Bose–Hubbard model on the two-leg ladder at filling 1

Each site of the infinite two-leg ladder holds any number of bosons, n = b†b. A site has 2 leg bonds and 1 rung bond.
H = −Σ_leg K_ij − 2 Σ_rung K_ij + Σ u_i, with K_ij = b_i†b_j + h.c. and u = 2n(n − 1).
Bound e, the lowest energy per site at mean density ⟨n⟩ = 1.

Bounds and percentage ranges are rounded outwards (lower ends down, upper ends up). Gaps and other percentages come from the printed numbers.

Anderson's bound writes H as a sum of overlapping cluster Hamiltonians h, each at least its lowest level. A chemical potential handles the density: replacing u by v = u + 0.4n shifts e by 0.4. Each h conserves N = Σ n, so small N can be diagonalized (levels at or near the minimum are rounded down, to certified floors). For the tail of large N, h is bounded by a sum of one-site floors, since ±K_ij ≤ n_i + n_j.
A leg bond has h = −K₁₂ + ¼(v₁ + v₂). On |1, 1⟩, |2, 0⟩ (symmetrized) it is [0.2, −2; −2, 1.2]. For N = 0…4 the lowest levels are 0, −0.9, −1.3616, −1.346, −0.847. For whole n the floor is 0.5n² − 1.4n ≥ n − 2.8 on each end, so h ≥ N − 5.6, which is at least −0.6 from N = 5 on.
A rung bond has 2 times the h of a leg bond.
So e ≥ −0.4 − 1.3616 + 1/2 × (−2.7232) ≥ −3.124.

For the star of bonds around a site, let h be 0.61u + 0.39n at the centre, plus the mean of 0.17u + 0.56n − K over its 2 leg neighbours, plus 0.22u + 0.42n − K for its rung neighbour. For N = 0…8 the lowest levels are 0, −0.845, −1.25, −1.423, −1.4261, −1.277, −0.981, −0.542, 0.038. For whole n the floor is 1.22n² − 2.83n ≥ 0.6n − 2.21 on the centre, 0.17n² − 0.39n ≥ 0.6n − 1.44 on each of 2 tips and 0.44n² − 1.02n ≥ 0.6n − 1.48 on one tip, so h ≥ 0.6N − 6.57, which is at least −1.17 from N = 9 on. The stars add up to H with u replaced by u + 1.37n, so e ≥ −1.37 − 1.4261 ≥ −2.797.

Trial states bound e from above. The best Gutzwiller product of one-site states that was found has probabilities P(0), P(1), … ≈ 0.262, 0.506, 0.202, 0.028, 0.002, <0.001, … with |⟨b⟩| = 0.96. From its unrounded amplitudes, on-site energy 1.181 and hopping −3.688 give e ≤ −2.507. Products of clusters of 2 sites, holding all the rung bonds, give −2.561. Matrix-product states of bond dimension 2, 4, 8 and 12 give −2.612, −2.634, −2.639 and −2.639.

In the table, a cluster's bonds first have equal weights within a class, each with its share of its ends. Then each u, n and bond gets its own weight. The chemical potential is optimized for every entry. Sectors up to the listed N are certified one by one, on symmetric states, which hold the lowest level by Perron–Frobenius. A double star is a bond and every bond that touches it. 'With all neighbours' adds every adjacent site, and all bonds among them. Gaps from the reweighted bounds to −2.639 are relative to T = 3.71, the size of the hopping energy in the matrix-product state.
clusters | sites | N ≤ | states in the largest sector | e ≥ (equal) | e ≥ (reweighted) | gap | seconds
bonds | 2, 2 | 24 | 13 | −3.124 | −3.124 | 13% | 0.1
stars | 4 | 10 | 161 | −2.804 | −2.797 | 4.3% | 0.2
4-rings | 4 | 10 | 76 | −2.807 | −2.807 | 4.5% | 0.07
double stars | 6, 6 | 15 | 7752 | −2.740 | −2.721 | 2.2% | 4
two 4-rings on one bond | 6 | 15 | 3936 | −2.728 | −2.716 | 2.1% | 0.8
bonds with all neighbours | 6, 6 | 15 | 7752 | −2.729 | −2.716 | 2.1% | 4

Once averaged over the lattice's symmetries, a state has the same ⟨n⟩, ⟨u⟩ and ⟨K⟩ throughout each class, and reweighting exploits that. The optimum of the equally weighted two 4-rings on one bond has these uncertified averages:
part | averages | its best share of the class's u or K
α: 4 sites of degree 2 | ⟨n⟩ = 1.00, ⟨u⟩ = 1.000 | 0.33
β: 2 sites of degree 3 | ⟨n⟩ = 1.00, ⟨u⟩ = 1.052 | 0.67
4 leg bonds α–β | ⟨K⟩ = 1.85 | 1.00
2 rung bonds α–α | ⟨K⟩ = 1.90 | 0.25
1 rung bond β–β | ⟨K⟩ = 1.88 | 0.75
After reweighting, ⟨u⟩ = 1.033 on sites, ⟨K⟩ = 1.85 on leg bonds and ⟨K⟩ = 1.90 on rung bonds. Leaving the weights of n, of u or of the bonds unoptimized gives −2.717, −2.727 or −2.727. With all weights free, also making equivalent sites agree on every P(n) up to n = 4 adds nothing visible. At the reweighted optimum (−2.716) the 6-site cluster has N = 6, and P(n) ≈ 0.238, 0.543, 0.200, 0.018, 0.001, <0.001, … on a site of degree 3, against 0.244, 0.533, 0.201, 0.021, 0.001, <0.001, … in the matrix-product state. Thus −2.716 ≤ e ≤ −2.639, and the Gutzwiller bound is too high by 3.5% to 5.7% of T.

With the hopping scaled by s, using reweighted two 4-rings on one bond:
s | e ≥ | Gutzwiller e ≤ | its largest |⟨b⟩|
1/4 | −0.225 | −0.082 | 0.67
1/2 | −0.924 | −0.755 | 0.89
3/4 | −1.794 | −1.602 | 0.94
5/4 | −3.663 | −3.440 | 0.97
3/2 | −4.624 | −4.391 | 0.98
2 | −6.569 | −6.321 | 0.99
As e is concave in s, the true hopping energy at s = 1 is at least (−6.569 + 2.639)/1 = −3.93 and at most (−2.639 + 0.924)/0.5 = −3.43.